A two-electron InAs quantum dot in a magnetic field

Two electrons move in a continuous plane with ħω₀ = 10 meV of parabolic confinement and a perpendicular field of 2 T. InAs is modelled by one band with m* = 0.023, dielectric constant 15.2 and |g*| = 15, taking 1 hartree = 27211.4 meV and μ_B = 0.057884 meV/T as exact. Is the ground state a singlet or a triplet?

Bounds on ε, on energies and on the fields at which levels change order are rounded outwards (lower ones down, upper ones up). Percentages come from the printed bounds.

In meV, ½ħω_c = 0.057884 × 2/0.023 = 5.0333913, ħω = √(10² + 5.0333913²) = 11.195313, and the effective hartree is 27211.4 × 0.023/15.2² = 2.7088911. So the relative motion is p² + r²/4 + λ/r with λ = √(2.7088911/11.195313) = 0.49190094. If λ/r raises its lowest level of angular momentum m by ε, the energy is 11.195313(2 + m + ε) − 5.0333913m, less 15 × 0.057884 × 2 = 1.736520 for the triplets of odd m. Only m ≥ 0 can win.

In the free state, Bazley gives ε ≥ min(λ/⟨r⟩, 2), and first order ε ≤ λ⟨r⟩/(2m + 1). The tangent 1/r ≥ 3/2a − r²/2a³ leaves an oscillator.
m | ⟨r⟩ | Bazley | a | tangent | first order
0 | √(π/2) | 0.392 | 1.5 | 0.4919 + 1(√0.7085 − 1), so 0.333 | 0.617
1 | (3/2)√(π/2) | 0.261 | 2.1 | 0.3514 + 2(√0.8938 − 1), so 0.242 | 0.309
2 | (15/8)√(π/2) | 0.209 | 2.5 | 0.2951 + 3(√0.9370 − 1), so 0.199 | 0.232

Now let f be that state times n powers of r. Rayleigh–Ritz gives upper bounds, and the inner projection λ/r ≥ λ|g⟩⟨g|r|g⟩⁻¹⟨g|, on the functions g = (free Hamiltonian − energy)f, gives lower ones.
m | at λ = 0 | simple bounds | n = 8
0 | 22.391 | [26.779, 29.299] | [28.49410, 28.49411]
1 | 26.816 | [29.738, 30.276] | [30.18185, 30.18186]
2 | 34.714 | [37.054, 37.312] | [37.27311, 37.27312]
The tangent at a = 2.9 puts m = 3 above 41.075 even with the Zeeman term, and rises by about 5.9 for each further m. So the ground state is the m = 0 singlet, with the m = 1 triplet 1.68774 to 1.68776 meV higher. The simple bounds already decide among the listed m.

The first five m have these energies at other fields, where a higher m may lie lower.
B (T) | ħω | λ | m = 0 | m = 1 | m = 2 | m = 3 | m = 4
0 | √(100 + 0²) = 10.00 | 0.5205 | [25.731, 25.732] | [33.176, 33.177] | [42.416, 42.417] | [52.023, 52.024] | [61.774, 61.775]
0.5 | √(100 + 1.258²) = 10.08 | 0.5184 | [25.914, 25.915] | [31.733, 31.734] | [40.224, 40.225] | [48.216, 48.217] | [57.221, 57.222]
1 | √(100 + 2.5167²) = 10.312 | 0.5125 | [26.454, 26.455] | [30.777, 30.778] | [38.668, 38.669] | [45.196, 45.197] | [53.606, 53.607]
3 | √(100 + 7.550²) = 12.53 | 0.4650 | [31.556, 31.557] | [31.001, 31.002] | [37.728, 37.729] | [39.662, 39.663] | [46.968, 46.969]
4 | √(100 + 10.07²) = 14.19 | 0.4369 | [35.336, 35.337] | [32.828, 32.829] | [39.508, 39.509] | [39.687, 39.688] | [46.985, 46.986]
6 | √(100 + 15.100²) = 18.111 | 0.3867 | [44.175, 44.176] | [38.327, 38.328] | [45.506, 45.507] | [42.774, 42.775] | [50.658, 50.659]

These selected pairs of levels provably change order:
m | n | between (T) | width/upper end | time
0 and 1 | 2 | 2.724 and 2.781 | 2.0% | 0.32 s
0 and 1 | 3 | 2.7372 and 2.7413 | 0.15% | 0.33 s
0 and 1 | 4 | 2.73797 and 2.73833 | 0.013% | 0.32 s
0 and 1 | 6 | 2.73802 and 2.73803 | 0.00037% | 0.31 s